A one-dimensional mixture of three Bose gases and two Fermi gases with contact repulsion

Spinless particles fill an infinite line, with ħ = 1, total density 1 and pair potentials λc δ(x − x′). We bound the ground-state energy per particle, E, at λ = 0.02, 0.1, 0.5 and 2.

Species | Density | Mass | c with A | c with B | c with C | c with D | c with E
A (boson) | 0.1 | 1 | 2 | 2 | 2 | 1 | 2
B (boson) | 0.1 | 0.5 | 2 | 6 | 4 | 0 | 2
C (boson) | 0.2 | 5 | 2 | 4 | 4 | 1 | 1
D (fermion) | 0.2 | 1 | 1 | 0 | 1 | – | 2
E (fermion) | 0.4 | 1.25 | 2 | 2 | 1 | 2 | –

Bounds on E and e(γ) are rounded outwards (lower ones down, upper ones up). Gaps come from the printed numbers.

A Lieb–Liniger gas of density n, inverse mass μ and coupling g has the energy density μn³e(γ)/2, with γ = g/(μn). Here e rises from γ at weak coupling to π²/3, and is enclosed from its integral equation, at the unrounded γ. The lowest state of any symmetry is bosonic, so this is a lower bound for any set of species that share μ and g. Split H into such pieces, where the μ's of those that hold a species add to at most its 1/mass, and the g's of those that hold a pair to at most its λc. The pieces' energies add to a lower bound. Like fermions never meet, so their coupling counts as ∞.

λ | Piece | n | μ | g | γ | e(γ) ≥ | Energy
0.02 | ACDE | 0.9 | 0.012 | 0.02 | 1.85 | 0.9976 | 0.00436
0.02 | ABC | 0.4 | 0.079 | 0.02 | 0.633 | 0.4448 | 0.00112
0.02 | BC | 0.3 | 0.109 | 0.04 | 1.22 | 0.7438 | 0.00109
0.02 | BE | 0.5 | 0.0076 | 0.04 | 10.5 | 2.346 | 0.00111
0.02 | DE | 0.6 | 0.0055 | 0.02 | 6.06 | 1.926 | 0.00114
0.02 | B | 0.1 | 1.8044 | 0.02 | 0.111 | 0.09597 | 0.00009
0.02 | D | 0.2 | 0.9825 | ∞ | ∞ | 3.289 | 0.01293
0.02 | E | 0.4 | 0.7749 | ∞ | ∞ | 3.289 | 0.08156
So E ≥ 0.1034. Unused coupling: AB 0.02, AE 0.02, BC 0.02.
0.1 | ACDE | 0.9 | 0.055 | 0.1 | 2.02 | 1.0572 | 0.021194
0.1 | ABE | 0.6 | 0.031 | 0.1 | 5.38 | 1.8287 | 0.006122
0.1 | BC | 0.3 | 0.145 | 0.3 | 6.90 | 2.0305 | 0.003975
0.1 | BE | 0.5 | 0.019 | 0.1 | 10.5 | 2.3466 | 0.002787
0.1 | DE | 0.6 | 0.027 | 0.1 | 6.17 | 1.9416 | 0.005662
0.1 | B | 0.1 | 1.805 | 0.1 | 0.554 | 0.39866 | 0.000360
0.1 | D | 0.2 | 0.918 | ∞ | ∞ | 3.2898 | 0.012080
0.1 | E | 0.4 | 0.668 | ∞ | ∞ | 3.2898 | 0.070323
So E ≥ 0.1225. Unused coupling: AB 0.1, AC 0.1, BC 0.1.
0.5 | ACDE | 0.9 | 0.2 | 0.5 | 2.78 | 1.292 | 0.0942
0.5 | ABE | 0.6 | 0.16 | 0.5 | 5.21 | 1.802 | 0.0311
0.5 | BE | 0.5 | 0.089 | 0.5 | 11.2 | 2.391 | 0.0133
0.5 | DE | 0.6 | 0.14 | 0.5 | 5.95 | 1.912 | 0.0289
0.5 | B | 0.1 | 1.751 | 2 | 11.4 | 2.402 | 0.0021
0.5 | D | 0.2 | 0.66 | ∞ | ∞ | 3.289 | 0.0087
0.5 | E | 0.4 | 0.211 | ∞ | ∞ | 3.289 | 0.0222
So E ≥ 0.200. Unused coupling: AB 0.5, AC 0.5, BC 2, CC 1.5.
2 | ACDE | 0.9 | 0.2 | 1.77 | 9.83 | 2.298 | 0.1675
2 | ABE | 0.6 | 0.28 | 2 | 11.9 | 2.429 | 0.0735
2 | ADE | 0.7 | 0.051 | 0.23 | 6.44 | 1.976 | 0.0173
2 | BE | 0.5 | 0.031 | 2 | 129 | 3.190 | 0.0062
2 | DE | 0.6 | 0.238 | 2 | 14.0 | 2.531 | 0.0651
2 | B | 0.1 | 1.689 | 8 | 47.4 | 3.029 | 0.0026
2 | D | 0.2 | 0.511 | ∞ | ∞ | 3.289 | 0.0067
So E ≥ 0.338. Unused coupling: AB 2, AC 2.23, BC 8, CC 6.23, CD 0.23, CE 0.23.

From above, a group of species shares one Lieb–Liniger wavefunction, with μ averaged over its particles and g over its pairs. Groups that overlap are independent, and add the mean field λc n n′ for each two of their species. Separate domains divide the line; n is then the density inside one, and its energy is weighted by its share.

λ | Group | Domain (share) | n | μ | g | γ | e(γ) ≤ | Energy
0.02 | A | 1 (1) | 0.1 | 1 | 0.04 | 0.400 | 0.3030 | 0.00015
0.02 | B | 1 (1) | 0.1 | 2 | 0.12 | 0.600 | 0.4259 | 0.00043
0.02 | C | 1 (1) | 0.2 | 0.2 | 0.08 | 2.00 | 1.051 | 0.00084
0.02 | D | 1 (1) | 0.2 | 1 | ∞ | ∞ | 3.290 | 0.01316
0.02 | E | 1 (1) | 0.4 | 0.8 | ∞ | ∞ | 3.290 | 0.08422
Mean field adds 0.01200, so E ≤ 0.1108.
0.1 | ABC | 1 (1) | 0.4 | 0.85 | 0.325 | 0.956 | 0.6174 | 0.01679
0.1 | D | 1 (1) | 0.2 | 1 | ∞ | ∞ | 3.290 | 0.01316
0.1 | E | 1 (1) | 0.4 | 0.8 | ∞ | ∞ | 3.290 | 0.08422
Mean field adds 0.04600, so E ≤ 0.1602.
0.5 | ABC | 1 (1) | 0.4 | 0.85 | 1.625 | 4.78 | 1.732 | 0.0471
0.5 | D | 1 (1) | 0.2 | 1 | ∞ | ∞ | 3.290 | 0.0132
0.5 | E | 1 (1) | 0.4 | 0.8 | ∞ | ∞ | 3.290 | 0.0842
Mean field adds 0.2300, so E ≤ 0.375.
2 | AB | 1 (0.35) | 4/7 | 1.5 | 6 | 7.00 | 2.043 | 0.1001
2 | D | 1 (0.35) | 4/7 | 1 | ∞ | ∞ | 3.290 | 0.1074
2 | C | 2 (0.15) | 4/3 | 0.2 | 8 | 30.0 | 2.894 | 0.1029
2 | E | 3 (0.5) | 0.8 | 0.8 | ∞ | ∞ | 3.290 | 0.3369
Mean field adds 0.1143, so E ≤ 0.762.

Method | λ = 0.02 | λ = 0.1 | λ = 0.5 | λ = 2
E ≥, pieces of one species (0.04 s per λ) | 0.0987 | 0.1011 | 0.103 | 0.104
E ≥, pieces of up to two species (0.2 s) | 0.1016 | 0.1144 | 0.159 | 0.237
E ≥, pieces of up to three species (0.3 s) | 0.1030 | 0.1205 | 0.192 | 0.332
E ≥, pieces of up to four species (0.3 s) | 0.1034 | 0.1225 | 0.200 | 0.338
E ≥, pieces of up to five species (0.3 s) | 0.1034 | 0.1225 | 0.200 | 0.338
E ≤, all independent | 0.1108 | 0.1612 | 0.404 | 1.305
E ≤, one group | 1.4147 | 1.4147 | 1.415 | 1.415
E ≤, all apart | 0.4344 | 0.5828 | 0.839 | 1.072
E ≤, best grouping | 0.1108 | 0.1602 | 0.375 | 0.762
best gap/upper bound | 6.7% | 24% | 47% | 56%